The number of promoted electrons in phosphaethyne from density matrices under an energy cap

Phosphaethyne, HCP, is linear, in the order H–C–P along z. It has C–H = 1.08 Å and C–P = 1.54 Å. Ĥ is the Coulomb Hamiltonian of 10 electrons (12 more are frozen) in 9 orbitals: 5σ² 6σ² 7σ² 2π⁴ of Hartree–Fock (RHF) in cc-pVDZ, and the 4 virtual combinations closest to the STO-3G space. Its rounded integrals define a finite-basis problem, not the continuum one. Energies are in mEh, with totals counted from E(RHF) = −379.127 Eh. The Fock levels are 5σ −966 (52% on C), 6σ −725 (48% on C), 7σ −489 (79% on P), 2π −380 (51% on C), 3π 210 (51% on P), 8σ 475 (40% on C) and 9σ 814 (43% on C). Percentages are uncertified weights of orbitals on atoms and, below, of vectors in excitations i → a of the RHF determinant (only the largest are listed).

ψ is the lowest of 1436 ¹A₁ states (in C₂v), and A is the number of promoted electrons, the total occupation of the orbitals that RHF leaves empty. Operators are projected on these states. Enclose ⟨A⟩ in ψ by semidefinite programs over the 570 elements of the one- and two-electron density matrices, given the electron number N, the spin S and an upper bound U on the energy. Bounds are rounded outwards. Widths are taken from the printed bounds; other table entries, intermediate steps and diagnostics use unrounded values.

The one-electron matrix of A has the rounded eigenvalues 0 (×5), 1 (×4). Filling the unrounded ones from either end with 5 pairs gives A₋ = 0 ≤ A ≤ A₊ = 8. Every state has ⟨O†O⟩ ≥ 0 for O ~ aa (D), a†a† (Q) and a†a (G), and ⟨O†O + OO†⟩ ≥ 0 for aaa (T1) and a†aa (T2). For O ~ a†a that keep its spin and spatial symmetry, the eigenstate ψ also obeys 12 Brillouin equations ⟨[Ĥ, O]⟩ = 0 (B) and, being the lowest, stability, ⟨[O†, [Ĥ, O]]⟩ ≥ 0 (St). So ⟨A⟩ lies between the extremes of A over all density matrices that pass these tests and have ⟨Ĥ⟩ ≤ U; no gap is needed. With U = −121.81, from full CI, verified dual solutions give these intervals, whose widths are in units of 0.192, the distance from RHF's 0 to the uncertified true 0.192:
conditions | largest block | seconds | energy ≥ | ⟨A⟩ | width
D and occupations ≤ 2 | 21 | 0.80 | −4475 | [A₋, 7.32] | 38
DQ | 21 | 1.1 | −842 | [0.00, 4.99] | 26
DQG | 33 | 2.7 | −142 | [0.08, 0.48] | 2.1
DQG + B | 33 | 2.7 | −142 | [0.08, 0.48] | 2.1
DQG + T1 + T2 | 245 | 91 | −122.75 | [0.160, 0.238] | 0.41
DQG + T1 + T2 + B | 245 | 96 | −122.75 | [0.160, 0.238] | 0.41

B removes under 3% of the DQG width. It cannot raise the energy bound, since the relaxed set is closed under orbital rotations. T1 and T2 take the distance from that bound to U from 20.19 to 0.94, for which a square-root law predicts a width of 0.4×√(0.94/20.19) ≈ 0.086; it is 0.078. Keeping occupations between 0 and 2, DQG + B gives [0.07, 0.50] without D, [0.06, 0.69] without Q and [0.00, 4.98] without G.

On states of this N and S, with the squares O†O sorted by O's spin, the DQG certificates read, with rounded multipliers, A − 0.08 ⪰ 0.00273(U − Ĥ) + squares, whose mean in ψ includes 56% from singlet G, 21% from triplet G and 9.5% from singlet Q; and 0.48 − A ⪰ 0.00700(U − Ĥ) + squares, whose mean in ψ includes 51% from singlet G, 23% from singlet Q and 19% from triplet G. DQG's extreme one-electron density matrices (uncertified) differ most in:
element | of A | at the minimum | in ψ | at the maximum
3π (one orbital) | 1 | 0.029 | 0.073 | 0.193
2π (one orbital) | 0 | 1.974 | 1.931 | 1.823
8σ | 1 | 0.015 | 0.027 | 0.055
7σ | 0 | 1.989 | 1.981 | 1.953
The minimum has |⟨[Ĥ, O]⟩| = 5.9 for the rotation of 7σ into 8σ, and a violated doublet T2 condition, led by a†(2π) a(5σ) a(3π). The maximum has |⟨[Ĥ, O]⟩| = 8.2 for the rotation of 7σ into 8σ, and a violated doublet T2 condition, led by a†(2π) a(2π) a(3π).

Looser caps give these intervals, beside the extremes over genuine states under the same cap:
cap U | all ¹A₁ states (uncertified) | DQG | DQG + B | DQG + B + St
none | – | [A₋, A₊] | [A₋, 7.98] | [A₋, 5.27]
0 (RHF) | [0.00, 0.95] | [A₋, 1.10] | [A₋, 1.10] | [A₋, 1.10]
−111.6 (CISD) | [0.09, 0.34] | [0.06, 0.55] | [0.06, 0.55] | [0.06, 0.55]
−121.81 (full CI) | [0.1896, 0.1937] | [0.08, 0.48] | [0.08, 0.48] | [0.08, 0.48]

With no cap, B and St leave 66% of DQG's interval, and B alone 99.8%. Every other configuration has A ≥ 1, so the RHF determinant has a weight of at least 0.762 in ψ.